The vorticity at which a superconducting ring nucleates in a non-uniform field

The linearized Ginzburg–Landau operator H = (−i∇ − A)² acts on the continuum ring 1/2 < r < 1, with ∂ψ/∂r = 0 at r = 1/2 and ∂ψ/∂r = 0 at r = 1. The field is B = 8r², in the hole too, plus a line of 0.5 flux quanta at the centre, so A_φ = 0.5/r + 2r³. Which angular factor e^(imφ) has the lowest level E, and what is E?

Bounds, including those on the potential, are rounded outwards (lower ones down, upper ones up). Gaps come from the printed numbers.

The enclosed flux is Φ = 0.5 + 2r⁴ quanta, and sector m has the potential (m − Φ)²/r². Since 0.625 ≤ Φ ≤ 2.5, any m < 0 or m > 3 has a higher potential everywhere than the nearer of those two, and can't be lowest. Put r = 1/2 + ½x and call the radial function f(x). For f > 0 obeying the boundary conditions, a sector's lowest level lies within the range of Hf/f (Barta). When its numerator and denominator are expanded in x^j(1 − x)^(n − j), with n the larger degree, Hf/f is a weighted mean of the ratios of their coefficients. Numerical solutions suggest separating the sectors at 1.2.

The potential alone exceeds 1.5 for m = 0.

m = 1: Hf = [−(64 + 128x + 64x²)f″ − (64 + 64x)f′ + (9 − 24x − 20x² + 24x³ + 62x⁴ + 56x⁵ + 28x⁶ + 8x⁷ + x⁸)f]/(16 + 32x + 16x²), with f′(1) = 0 and f′(0) = 0.
  f = 5 + x² − 2x³ + x⁴, f′ = 2x − 6x² + 4x³,
  Hf/f = (−83 + 264x + 805x² − 562x³ − 677x⁴ + 320x⁵ + 134x⁶ − 4x⁷ − 17x⁸ + 8x⁹ + 13x¹⁰ + 6x¹¹ + x¹²)/(80 + 160x + 96x² − 32x⁴ + 16x⁶).
The ratios are −83/80 ≈ −1.04, −732/1120 ≈ −0.65, −1769/7136 ≈ −0.25, 3748/27360 ≈ 0.14, 32965/70288 ≈ 0.47, 92656/127424 ≈ 0.73, 150536/167120 ≈ 0.90, 157888/159776 ≈ 0.99, 110056/110560 ≈ 1.00, 50560/54048 ≈ 0.94, 14704/17744 ≈ 0.83, 2496/3520 ≈ 0.71, 208/320 ≈ 0.65, all below 1.2.

m = 2: Hf = [−(64 + 128x + 64x²)f″ − (64 + 64x)f′ + (121 − 88x − 116x² − 40x³ + 46x⁴ + 56x⁵ + 28x⁶ + 8x⁷ + x⁸)f]/(16 + 32x + 16x²).
  f = 7 + 5x² − 6x³ + 2x⁴, f′ = 10x − 18x² + 8x³,
  Hf/f = (207 − 232x + 2737x² − 1574x³ − 1536x⁴ + 712x⁵ + 434x⁶ − 20x⁷ − 97x⁸ − 16x⁹ + 13x¹⁰ + 10x¹¹ + 2x¹²)/(112 + 224x + 192x² + 64x³ − 80x⁴ − 32x⁵ + 32x⁶).
The ratios are 207/112 ≈ 1.85, 2252/1568 ≈ 1.44, 13847/10048 ≈ 1.38, 58576/38944 ≈ 1.50, 171648/101536 ≈ 1.69, 347584/187296 ≈ 1.86, 489048/250240 ≈ 1.95, 479680/243680 ≈ 1.97, 326064/171504 ≈ 1.90, 150464/85056 ≈ 1.77, 45040/28224 ≈ 1.60, 7936/5632 ≈ 1.41, 640/512 ≈ 1.25, all above 1.2.

m = 3: Hf = [−(64 + 128x + 64x²)f″ − (64 + 64x)f′ + (361 − 152x − 212x² − 104x³ + 30x⁴ + 56x⁵ + 28x⁶ + 8x⁷ + x⁸)f]/(16 + 32x + 16x²).
  f = 3 + 6x² − 4x³, f′ = 12x − 12x²,
  Hf/f = (315 − 1224x + 3834x² − 364x³ − 574x⁴ + 392x⁵ + 680x⁶ + 240x⁷ − 53x⁸ − 64x⁹ − 26x¹⁰ − 4x¹¹)/(48 + 96x + 144x² + 128x³ − 32x⁴ − 64x⁵).
The ratios are 315/48 ≈ 6.56, 2241/624 ≈ 3.59, 8919/3744 ≈ 2.38, 31037/13664 ≈ 2.27, 91608/33536 ≈ 2.73, 196728/57728 ≈ 3.41, 290760/70624 ≈ 4.12, 293944/61024 ≈ 4.82, 202224/36304 ≈ 5.57, 91920/14096 ≈ 6.52, 25200/3200 ≈ 7.88, 3152/320 ≈ 9.85, all above 1.2.

So the ground state has m = 1. Polynomials fitted to flatten Hf/f about the numerical energies, checked exactly, for it and for m = 2, which lies about 1.11 higher:
degree | E ≥ | E ≤ | m = 2 level ≥ | ≤ | E's gap/splitting | seconds
3 | 0.1 | 1.5 | 0.7 | 3.7 | 1.3 | 0.01
4 | 0.44 | 0.65 | 1.44 | 1.90 | 0.19 | 0.02
6 | 0.5342 | 0.5359 | 1.622 | 1.676 | 0.0015 | 0.02
8 | 0.535011 | 0.535090 | 1.6468 | 1.6497 | 7.1e-5 | 0.03
11 | 0.5350488 | 0.5350507 | 1.648253 | 1.648283 | 1.7e-6 | 0.05

The candidate sectors' lowest levels are about 3.000 (m = 0), 0.535 (m = 1), 1.648 (m = 2) and 5.896 (m = 3). The commutator bound H ≥ B would claim 2, which is false here: it omits a boundary term.

The lowest sector as B is scaled, with the flux line fixed:
factor | m | lower | upper
0.3 | 1 | 0.2054 | 0.2055
0.55 | 1 | 0.1759 | 0.1760
0.85 | 1 | 0.3577 | 0.3578
1 | 1 | 0.5350 | 0.5351
1.1 | 1 | 0.6843 | 0.6844
So E is lower at factor 0.55 than at 0.3, although the field is stronger.